Ranking 4 shapes of H₆⁵⁺

Shape I: Sites 1–6 are fixed at (0,1,1), (1,0,0), (1,1,0), (1,1,1), (1,2,0) and (2,1,1), in units of 1.8.
Shape II: Sites 1–6 are fixed at (0,0,1), (0,1,0), (0,1,1), (1,0,1), (1,1,1) and (2,1,1), in units of 1.8.
Shape III: Sites 1–6 are fixed at (0,0,1), (0,1,1), (1,1,1), (1,2,0), (1,2,1) and (2,1,1), in units of 1.8.
Shape IV: Sites 1–6 are fixed at (0,0,0), (0,1,0), (1,1,0), (1,1,1), (1,2,1) and (2,1,1), in units of 1.8.
Each site holds a proton. An electron in ℝ³ has H = −½Δ − Σ Zᵢ/rᵢ in atomic units, Zᵢ being the 6 charges and rᵢ its distances to them. How do I, II, III and IV rank by the ground energy E, and by E + U with the nuclear repulsion U?

Bounds are rounded outwards (lower ones down, upper ones up). Differences and the percentage come from the printed bounds.

First, each one's point group, its repulsion, and the upper bound from an atomic orbital exp(−Zᵢrᵢ) on the best site:
I (D₂d): U = 5/1.8 + 4/√6.48 + 4/√9.72 + 2/3.6 is in [6.1876, 6.1877]. Site 3 feels the potential 3/1.8 + 2/2.55 ≈ 2.45, and gives E ≤ −2.80.
II (C₁): U = 6/1.8 + 5/√6.48 + 1/√9.72 + 1/3.6 + 2/√16.2 is in [6.3929, 6.3930]. Site 5 feels the potential 3/1.8 + 2/2.55 ≈ 2.45, and gives E ≤ −2.80.
III (C₁): U = 5/1.8 + 4/√6.48 + 2/√9.72 + 1/3.6 + 2/√16.2 + 1/√19.44 is in [5.9921, 5.9922]. Site 3 is as in I.
IV (C₁): U = 5/1.8 + 5/√6.48 + 2/√9.72 + 1/√16.2 + 2/√19.44 is in [6.0855, 6.0856]. Site 4 feels the potential 3/1.8 + 1/2.55 + 1/3.12 ≈ 2.38, and gives E ≤ −2.74.

By Lieb's monotonicity theorem, E can't fall if none of the 15 distances shrinks. No matching of equal nuclei does that for any two of I, II, III and IV.

Write E = −k²/2. Relative to −½Δ + k²/2, each k/rᵢ has the eigenvalue 1/n on the nth shell of Sturmians (hydrogen orbitals with exponent k) about its site. Raising these to 1/(N+1) past shell N can only strengthen the attraction, and dropping them only weaken it, so finite matrices enclose E (Birman–Schwinger). The table has these enclosures, and how many of the 6 pairs they order.
N | I | II | III | IV | by E | by E+U | time
2 | [−3.82, −1.95] | [−3.85, −2.02] | [−3.80, −1.87] | [−3.81, −1.91] | 0 | 0 | 0.2 s
4 | [−3.16, −2.94] | [−3.20, −2.95] | [−3.07, −2.78] | [−3.09, −2.80] | 0 | 0 | 0.2 s
6 | [−3.124, −3.092] | [−3.160, −3.119] | [−3.023, −2.978] | [−3.044, −2.999] | 4 | 5 | 0.6 s
8 | [−3.117, −3.102] | [−3.152, −3.135] | [−3.015, −2.997] | [−3.035, −3.018] | 6 | 6 | 2.7 s

With the best bounds above, the differences in E are I − II in [0.018, 0.050], IV − I in [0.067, 0.099] and III − IV in [0.003, 0.038]. So II < I < IV < III. The widest enclosure is 15% of the least difference between II and III, 0.12. The single orbitals wrongly put III below IV. The differences in E + U are IV − III in [0.055, 0.091], I − IV in [0.003, 0.036] and II − I in [0.155, 0.188]. So III < IV < I < II.